Building the Kantorovich potential of three electrons on 9 sites of a triangular lattice

A finite lattice model has three electrons, at most one per site. Along two unit vectors at 60°, the sites are A (1,0), B (2,0), C (1,1), D (2,1), E (0,2), F (1,2), G (2,2), H (0,3), J (1,3):

  A B
   C D
  E F G
   H J

The screened pair energy 200 exp(−r/2)/r is rounded to w = 121, 49, 37, 20, 15 at squared distances r² = 1, 3, 4, 7, 9. The mean occupations are ρ = A 0.7, B 0.3, C 0.4, D 0.2, E 0.85, F 0.2, G 0.1, H 0.15, J 0.1. A plan is a mixture of configurations (lists of occupied sites) with these means, and V is the least mean repulsion of any plan. No quantum state with these occupations has less.

The pair energies are
    B   C   D   E   F   G   H   J
A 121 121  49  49  37  20  20  15
B     121 121  37  49  37  20  20
C         121 121 121  49  49  37
D              49 121 121  37  49
E                 121  37 121  49
F                     121 121 121
G                          49 121
H                             121

Given any potential u on the sites, call a configuration's repulsion minus its sum of u its net energy. If c is the lowest of the 84 net energies, averaging gives V ≥ c + Σ u_i ρ_i. Start from u = 0. The lowest configuration is AGH, so V ≥ c = 20 + 20 + 49 = 89.

If every lowest configuration has at most k electrons in a set S, but ρ(S) > k, raising u on S by δ gains δ(ρ(S) − k), until a fuller configuration ties. Each step scans many sets for an S with a large gain. It lists the configurations that are lowest, then one that ties with them soonest and its present net energy.
1. S = ABCEFH has ρ = 2.6 but gets 2 from AGH. ABH has 3 there, at 161, so δ = 72. Now u = (72, 72, 72, 0, 72, 72, 0, 72, 0), c = −55, V ≥ 132.2.
2. S = ABCDEF has ρ = 2.65 but gets at most 2 from ABH, AGH. ABE has 3 there, at 207 − 72 − 72 − 72 = −9, so δ = 46. Now u = (118, 118, 118, 46, 118, 118, 0, 72, 0), c = −147, V ≥ 162.1.
3. S = CE has ρ = 1.25 but gets at most 1 from ABE, ABF, ABH, AEF, BEF. BCE has 2 there, at 279 − 118 − 118 − 118 = −75, so δ = 72. Now u = (118, 118, 190, 46, 190, 118, 0, 72, 0), c = −219, V ≥ 180.1.
4. S = ACDGHJ has ρ = 1.65 but gets at most 1 from ABE, AEF, BCE, BEF. ACE has 2 there, at 291 − 118 − 190 − 190 = −207, so δ = 12. Now u = (130, 118, 202, 58, 190, 118, 12, 84, 12), c = −231, V ≥ 187.9.
5. S = GHJ has ρ = 0.35 but gets none from ABE, ACE, ADE, AEF, BCE. ACH has 1 there, at 190 − 130 − 202 − 84 = −226, so δ = 5. Now u = (130, 118, 202, 58, 190, 118, 17, 89, 17), c = −231, V ≥ 189.65.
6. S = J has ρ = 0.1 but gets none from ABE, ACE, ACH, ADE, AEF, AEG, BCE. AEJ has 1 there, at 113 − 130 − 190 − 17 = −224, so δ = 7. Now u = (130, 118, 202, 58, 190, 118, 17, 89, 24), c = −231, V ≥ 190.35.
7. S = BDFGHJ has ρ = 1.05 but gets at most 1 from ABE, ACE, ACH, ADE, AEF, AEG, AEJ, BCE. BEJ has 2 there, at 106 − 118 − 190 − 24 = −226, so δ = 5. Now u = (130, 123, 202, 63, 190, 123, 22, 94, 29), c = −236, V ≥ 190.6.

The lowest configurations can now be mixed into ρ, and such a plan attains the bound:
probability | configuration | repulsion | sum of u
0.25 | BCE | 121 + 37 + 121 = 279 | 515
0.2 | ADE | 49 + 49 + 49 = 147 | 383
0.2 | AEF | 49 + 37 + 121 = 207 | 443
0.15 | ACH | 121 + 20 + 49 = 190 | 426
0.1 | AEG | 49 + 20 + 37 = 106 | 342
0.05 | AEJ | 49 + 15 + 49 = 113 | 349
0.05 | BEJ | 37 + 20 + 49 = 106 | 342
Hence V = 0.25·279 + 0.2·147 + 0.2·207 + 0.15·190 + 0.1·106 + 0.05·113 + 0.05·106 = 190.6, which is 91.3 below the mean field, Σ_{i<j} w_ij ρ_i ρ_j ≈ 281.9. Relative to that 91.3, the gap was 111% initially, 31% after step 2, 3.0% after step 4 and 0.27% after step 6.